Stability against breakup of an exciton on a neutral donor with hole mass 1 and electron mass 8 in a plane

Four point charges move in a continuous plane, with H = Σ pᵢ²/2mᵢ + Σᵢ<ⱼ qᵢqⱼ/rᵢⱼ and ħ = 1. Particles 1 to 4 have charges +1, −1, −1, +1 and masses ∞, 8, 8, 1. E is the bottom of the spectrum, with identical particles symmetric in space. Labels such as 12 name groups of particles. Is there a bound state, and by how much?

All bounds are rounded outwards (lower ones down, upper ones up), with T and the required −V rounded up. Percentages come from the printed numbers and, except the first trial function's, are rounded down.

By the HVZ theorem the continuum starts at the lowest breakup into two fragments. A trial energy proves binding only against lower bounds on those. A fragment with no attraction counts as 0, and a pair with attraction −g/r and ν = 1/mᵢ + 1/mⱼ has −2g²/ν. Triples are bounded below by a verified local energy (Barta) or by their pairs. Upper bounds come from Gaussians or from their own breakups. Rounded outwards:
12, 13: g = 1, ν = 0.125, energy −16
24, 34: g = 1, ν = 1.125, energy [−1.7778, −1.7777]
123: [−18.0604, −17.9219], at least 12% below its pair 12
124, 134: [−16.0280, −16.0000], not shown to be below its pair 12
234: [−2.1492, −2.1384], at least 20% below its pair 24

The breakups, up to symmetry, are:
fragments | their charges | energy
123 + 4 | −1, +1 | [−18.0604, −17.9219]
12 + 34 | 0, 0 | [−17.7778, −17.7777]
124 + 3 | +1, −1 | [−16.0280, −16.0000]
234 + 1 | −1, +1 | [−2.1492, −2.1384]
14 + 23 | +2, −2 | 0
The lowest is 123 + 4. If the lowest breakup has oppositely charged fragments, their 1/r tail binds them. So it's enough to get below the breakups whose fragments aren't oppositely charged, which lie at or above −17.7778 (12 + 34). The fragments 123 + 4 already do, so the system is bound whatever a trial function gives.

A first trial function is exp(−Σ aᵢⱼrᵢⱼ²), with a₁₂ = a₁₃ = 42, a₂₄ = a₃₄ = 0.62 and the rest zero. Its kinetic energy is Σaν ≈ (2 × 42 × 0.125 + 2 × 0.62 × 1.125) ≈ 11.90. Each ⟨1/r⟩ is √(2π/Ω), where Ω is the pair's resistance in a network of conductances aᵢⱼ: Ω₁₂ = Ω₁₃ = 0.02364, Ω₁₄ = 0.8184, Ω₂₃ = 0.04693, Ω₂₄ = Ω₃₄ = 0.8182. The potential energy is −2 × 16.30 + 2.771 + 11.57 − 2 × 2.771 ≈ −23.80. The total, about −11.90, is 34% short of −18.0604.

Sums of such Gaussians, symmetrized and with every aᵢⱼ locally optimized as a random search adds terms, under a growing cap on their widths, give in ball arithmetic the upper bounds U. Margins are relative, and rounded down.
Gaussians | U | margin below −18.0604 | below −17.9219 (no proof) | seconds
1 | −15.34 | −15.1% | −14.5% | 0.03
3 | −18.65 | 3.26% | 4.06% | 0.1
8 | −19.44 | 7.63% | 8.47% | 0.4
20 | −19.7045 | 9.10% | 9.94% | 1
60 | −19.7694 | 9.46% | 10.3% | 2.4
200 | −19.7743 | 9.48% | 10.3% | 10

U first passes −18.0604 with three Gaussians. The system is bound, by at least 1.71. A separate splitting of H into triples gives E ≥ −21.005, so the binding energy is at most 3.09.

In the last trial state (⟨1/r⟩ is rounded so as to raise the energy, and ⟨r⟩ is uncertified):
pairs | qᵢqⱼ | ⟨1/r⟩ | ⟨r⟩ | ⟨r⟩ of the pair alone
12, 13 | −1 | 22.744 | 0.106 | 0.0625
14 | +1 | 3.3268 | 0.549 | –
23 | +1 | 9.5589 | 0.172 | –
24, 34 | −1 | 3.4726 | 0.550 | 0.563
Its potential energy is thus V ≤ −39.547, and its kinetic energy is found to be T ≤ 72.373/m₂ + 72.373/m₃ + 1.6812/m₄. For other masses the same state, best dilated, gives E ≤ −V²/(4T). That proves binding if it's below each breakup whose fragments don't have opposite charges, since a 1/r tail binds any that do. For example:
change | T | E ≤ | those breakups ≥ | verdict
m₂ × 0.5 | 28.822 | −13.565 | −17.600 (13 + 24) | undecided
m₂ × 0.9 | 20.780 | −18.815 | −17.757 (13 + 24) | bound
m₂ × 1.1 | 18.953 | −20.629 | −19.378 (12 + 34) | bound
m₂ × 2 | 15.252 | −25.635 | −33.778 (12 + 34) | undecided
m₄ × 0.5 | 21.456 | −18.222 | −16.942 (12 + 34) | bound
m₄ × 0.9 | 19.962 | −19.586 | −17.618 (12 + 34) | bound
m₄ × 1.1 | 19.622 | −19.926 | −17.935 (12 + 34) | bound
m₄ × 2 | 18.934 | −20.650 | −19.200 (12 + 34) | bound
m₂ and m₃ × 0.5 | 37.868 | −10.325 | −9.600 (12 + 34) | bound
m₂ and m₃ × 0.9 | 21.785 | −17.947 | −16.157 (12 + 34) | bound
m₂ and m₃ × 1.1 | 18.130 | −21.565 | −19.396 (12 + 34) | bound
m₂ and m₃ × 2 | 10.728 | −36.445 | −33.883 (12 + 34) | bound
At the original masses it's enough that −V ≥ 37.797 > √(4 × 19.775 × 18.0604). The repulsions add up to at most 12.89 and can only raise thresholds, so they could all be 13% stronger.